Ground-state phase diagram of the Ising model on the centred rectangular lattice

The infinite centred rectangular lattice consists of the integer points (x, y) with x + y even, with metric R² = x² + 2y². Each site has a spin σ = ±1, and H = Σ J σᵢσⱼ − Σ h σᵢ, counting each pair once, with couplings labelled by symmetry class.

class | R² | example | pairs per site
1 | 3 | (0,0) to (1,1) | 2
3 | 8 | (0,0) to (0,2) | 1
5 | 12 | (0,0) to (2,2) | 2

Bound the ground-state energy per site, E₀, for all real J₁, J₃, J₅ and h.

With spatial averages M = ⟨σ⟩ and C = ⟨σᵢσⱼ⟩, the energy per site is E = −hM + 2J₁C₁ + J₃C₃ + 2J₅C₅. An inequality that holds in every state of a small cluster can be averaged over all the cluster's symmetry images. That makes it a linear constraint on these moments in any configuration, periodic or not. Below, a, b, c, … are the values on a cluster's sites, in order, and brackets give the classes of their pairs. A star marks the image under reversal of all spins.

On the pair a (0,0), b (2,2) [in class 5], L₁ = ⟨(1−a)(1−b)⟩ = 1 − 2M + C₅ ≥ 0.
On (0,0), (0,2) [in class 3], L₂ = ⟨(1−a)(1−b)⟩ = 1 − 2M + C₃ ≥ 0.
On (0,0), (1,1) [in class 1], L₃ = ⟨(1−a)(1−b)⟩ = 1 − 2M + C₁ ≥ 0.
On the straight row a (0,0), b (1,1), c (2,2) [ab, bc in class 1; ac in 5], ⟨(a−b+c)²⟩ = 3 − 4C₁ + 2C₅ ≥ 1, as the sum is odd, so L₄ = 1 − 2C₁ + C₅ ≥ 0.
On (0,0), (1,1), (0,2) [ab, bc in 1; ac in 3], (a−b+c)² ≥ 1 gives L₅ = 1 − 2C₁ + C₃ ≥ 0.
On the sites of L₄, (a+b+c)² ≥ 1 gives L₆ = 1 + 2C₁ + C₅ ≥ 0.
On the sites of L₅, (a+b+c)² ≥ 1 gives L₇ = 1 + 2C₁ + C₃ ≥ 0.
On a (1,−1), b (0,0), c (2,0), d (1,1), e (0,2), add these lines, whose means follow the arrows:
  −(a + b + c + d) → −4M
  ab + ac + bd + cd → 4C₁
  ad + be → 2C₃
  −ce → −C₅
Over 2⁵ states the least sum is −3, so L₈ = 3 − 4M + 4C₁ + 2C₃ − C₅ ≥ 0.

These and their starred images, with the obvious 1 − C₃ ≥ 0 and 1 − C₅ ≥ 0, enclose a polytope with 12 vertices, listed here up to reversal. As E is linear, its least value at a vertex bounds E₀ from below.

vertex | k with Lₖ = 0 | M | C₁ | C₃ | C₅ | E
I | 1, 2, 3, 4, 5 | 1 | 1 | 1 | 1 | 2J₁ + J₃ + 2J₅ − h
II | 2, 2*, 5, 7, 8, 8* | 0 | 0 | −1 | 1 | 2J₅ − J₃
III | 3, 3*, 6, 7, 8, 8* | 0 | −1 | 1 | 1 | J₃ + 2J₅ − 2J₁
IV | 1, 3, 6 | 1/3 | −1/3 | 1 | −1/3 | (3J₃ − 2J₁ − 2J₅ − h)/3
V | 1, 2, 3, 6, 7, 8 | 1/3 | −1/3 | −1/3 | −1/3 | (−2J₁ − J₃ − 2J₅ − h)/3
VI | 2, 3, 8 | 1/2 | 0 | 0 | 1 | (4J₅ − h)/2
VII | 1, 1*, 4, 6 | 0 | 0 | 1 | −1 | J₃ − 2J₅
VIII | 1, 1*, 2, 2*, 4, 5, 6, 7 | 0 | 0 | −1 | −1 | −J₃ − 2J₅

Periodic structures realize these:
I: σ = +1 everywhere.
II: σ = −1 only where x − y ≡ 0 mod 4 (2-site cell).
III: σ = −1 only where x ≡ 0 mod 2 (2-site cell).
IV: σ = −1 only where x ≡ 0 mod 3 (3-site cell).
V: σ = −1 only where y ≡ 0 mod 3 (3-site cell).
VI: σ = −1 only at (0,0), with periods (2,2), (2,−2) (4-site cell).
VII: σ = −1 only where x ≡ 0, 1 mod 4 (4-site cell).
VIII: σ = −1 only where y ≡ 0, 1 mod 4 (4-site cell).

As all 12 are realized, the bound is always exact. A realized vertex is a ground state wherever no adjacent vertex (in brackets) is lower, for example:
VI: 4J₁ + 2J₃ ≥ h (I), h ≥ 2J₃ (II), 2J₃ + h ≥ 4J₁ (III), h ≥ 4J₁ + 2J₃ + 16J₅ (V).
VII: 2J₁ + 4J₅ ≥ h (I), 2J₁ + 4J₅ + h ≥ 0 (I*), 4J₅ ≥ 2J₁ + h (IV), 4J₅ + h ≥ 2J₁ (IV*), J₃ ≤ 0 (VIII).
VIII: 2J₁ + 2J₃ + 4J₅ ≥ h (I), 2J₁ + 2J₃ + 4J₅ + h ≥ 0 (I*), J₅ ≥ 0 (II), 2J₃ + 4J₅ ≥ 2J₁ + h (V), 2J₃ + 4J₅ + h ≥ 2J₁ (V*), J₃ ≥ 0 (VII).

The last table starts from the box in which each moment has its own range, and admits the Lₖ by cluster size. It counts the region's vertices and those that a structure realizes. The searches whose results were kept took 0.03 s, with candidate clusters and inequalities already listed.

inequalities | vertices | realized | relative volume
none | 16 | 2 | 7.85
up to 2 sites | 9 | 3 | 1.96
up to 3 sites | 12 | 10 | 1.02
up to 5 sites | 12 | 12 | 1.00